Temple's bound for H₇⁶⁺ as a centred trigonal prism

Nucleus 1 (charge 1) is at (0,0,0); nuclei 2–4 (charge 1) are at height z = 2.5, 1.5 from the z axis, at azimuths 0°, 120° and 240°; nuclei 5–7 (charge 1) are at height z = −2.5, 1.5 from the z axis, at azimuths 0°, 120° and 240°. They are held fixed. An electron in ℝ³, at distances r₁, …, r₇ from them, has H = −½Δ − 1/r₁ − … − 1/r₇ in atomic units. We enclose its ground energy E from a trial function's mean ⟨H⟩ and variance σ².

Bounds are rounded outwards (lower ones down, upper ones up), and gaps come from the printed numbers. Each basis's ⟨H⟩ and Eckart's numerator are rounded up, and ρ and Eckart's denominator down.

The point group D₃h makes the sites within {2–7} equivalent. The distances, which the sums use unrounded, are
site | to 1 | to 2 | to 3 | to 4 | to 5 | to 6 | to 7 | others' charge/distance, summed | ⟨H⟩ in its 1s orbital
1 | 0 | 2.92 | 2.92 | 2.92 | 2.92 | 2.92 | 2.92 | 2.06 | −2.53
2 | 2.92 | 0 | 2.60 | 2.60 | 5 | 5.63 | 5.63 | 1.67 | −2.15

The ground state has no node, so the group leaves it unchanged, and all trial functions below are invariant too. If ρ is at most the next level of that symmetry, then ⟨(H−E)(H−ρ)⟩ ≥ 0, so E ≥ ⟨H⟩ − σ²/(ρ − ⟨H⟩) once ⟨H⟩ < ρ. Birman–Schwinger with N Sturmian shells on each of the 7 sites and a bounded tail certifies these floors under the first three such levels:
N | lowest | second | third | time
2 | −4.52 | −4.50 | −3.31 | 20 ms
4 | −2.84 | −2.58 | −1.87 | 10 ms
6 | −2.65 | −2.26 | −1.58 | 30 ms
8 | −2.63 | −2.19 | −1.55 | 50 ms
12 | −2.62 | −2.17 | −1.54 | 0.3 s
18 | −2.617 | −2.163 | −1.535 | 4.4 s
So take ρ = −2.17.

As a first trial function u, add up
2e^(−0.1r₁²) + 10e^(−0.5r₁²) + 6e^(−3r₁²);
2e^(−0.5rᵢ²) + e^(−3rᵢ²) for i = 2–7.
With T = −½Δ and V = T − H, normalized u has ⟨T⟩ = 0.421, ⟨V⟩ = 2.992, ‖Tu‖² = 0.700, 2⟨Tu,Vu⟩ = 3.683 and ⟨V²⟩ = 9.875. So ⟨H⟩ is in [−2.572, −2.571] and σ² = ‖Hu‖² − ⟨H⟩² ≈ 0.700 − 3.683 + 9.875 − 6.612, from unrounded integrals, is at most 0.281, which gives E ≥ −2.572 − 0.281/0.401 ≥ −3.28.

Now give each site Gaussians with exponents 0.025×2.5ʲ, j = 0–31 for s, 1–10 for p, 1–6 for d and 2–4 for f, and keep their combinations of that symmetry; the interval integrals take 8.0 s. Temple uses the Ritz vector, and Lehmann's bound is Temple's maximized over the basis, which grows in j or in angular momentum, whichever gives the smaller σ². The split is the percentage of σ² within 0.12 of a site, from 0.12 to 1.2, and beyond 1.2 (uncertified).
basis | size | ⟨H⟩ | σ² ≤ | split | Temple | Lehmann | its gap/(−E)
s, j≤3 | 8 | −2.554 | 0.347 | 37/52/11 | −3.46 | −3.35 | 30%
s, j≤6 | 14 | −2.595 | 0.240 | 75/17/8 | −3.16 | −3.06 | 18%
s, j≤10 | 22 | −2.597 | 0.0806 | 53/23/24 | −2.79 | −2.76 | 6.2%
s, j≤15 | 32 | −2.5976 | 0.0447 | 14/43/43 | −2.703 | −2.660 | 2.4%
sp, j≤15 | 52 | −2.6130 | 0.0112 | 37/21/42 | −2.639 | −2.637 | 0.92%
spd, j≤15 | 76 | −2.61541 | 0.00426 | 94/3/3 | −2.6250 | −2.6246 | 0.35%
spd, j≤20 | 86 | −2.61541 | 0.000687 | 61/17/22 | −2.6170 | −2.6168 | 0.053%
spd, j≤25 | 96 | −2.615413 | 0.000323 | 17/35/48 | −2.61614 | −2.61593 | 0.020%
spdf, j≤25 | 111 | −2.615449 | 7.48×10⁻⁵ | 59/17/24 | −2.61562 | −2.61560 | 0.0058%
spdf, j≤31 | 123 | −2.6154496 | 3.60×10⁻⁵ | 14/35/51 | −2.615531 | −2.615508 | 0.0022%
In the last row Temple's bound is 3.60×10⁻⁵/0.445 ≈ 8.1×10⁻⁵ under ⟨H⟩, and beats the Sturmian floor −2.617.

Raising the top exponent from 23283 to 2.3×10⁶ divides σ² by 6.2 and lifts Temple's bound by 0.0080, while the unrounded ⟨H⟩ moves by 6×10⁻⁹. A missing cusp costs variance in proportion to (charge × ψ)² at the site. The best ψ has |ψ| = 0.49 at {1} and |ψ| = 0.13 at {2–7}, which, counting every site, predicts shares of 70% and 30%; within 0.12 of the sites, the row spd, j≤15 has 70% and 30%. In the row s, j≤15, Lehmann's vector cuts Temple's error, measured from −2.6154496, 2.0-fold although only 86% of it is the wanted state; 13% is the last row's second Ritz state, at −2.16.

Leaving out some of the 123 functions moves the two unrounded bounds as follows:
left out | ⟨H⟩ rises by | Lehmann falls by
j>10 | 6.0×10⁻⁶ | 0.078
exponents up to 0.0625 | 4.3×10⁻⁷ | 3.3×10⁻⁶
p | 0.00046 | 0.0057
d | 0.0013 | 0.0081
f | 3.6×10⁻⁵ | 0.00034
those on {1} | 0.041 | 0.014
those on {2–7} | 0.022 | 0.019

The second level's floor from N = 2, −4.50, is under E itself and can't serve as ρ. With ρ = −2.58 from N = 4, Temple's last gap would be 0.0010 in place of 8.1×10⁻⁵. Ignoring symmetry, ρ couldn't exceed the first excited level, about −2.404 (uncertified), which would widen the gap at least 2.1-fold. Lehmann's method with two levels under ρ = −1.54 gives E ≥ −2.615473. Its floor for the second level of this symmetry, with the second Ritz value, puts that level in [−2.159612, −2.159569], which is [0.455837, 0.455904] above E. By Eckart's inequality, at most (⟨H⟩ − E)/(ρ − E) ≤ 2.4×10⁻⁵/0.445 ≤ 5.4×10⁻⁵ of the last Ritz vector's squared norm lies outside the true state. Altogether −2.615473 ≤ E ≤ −2.6154496.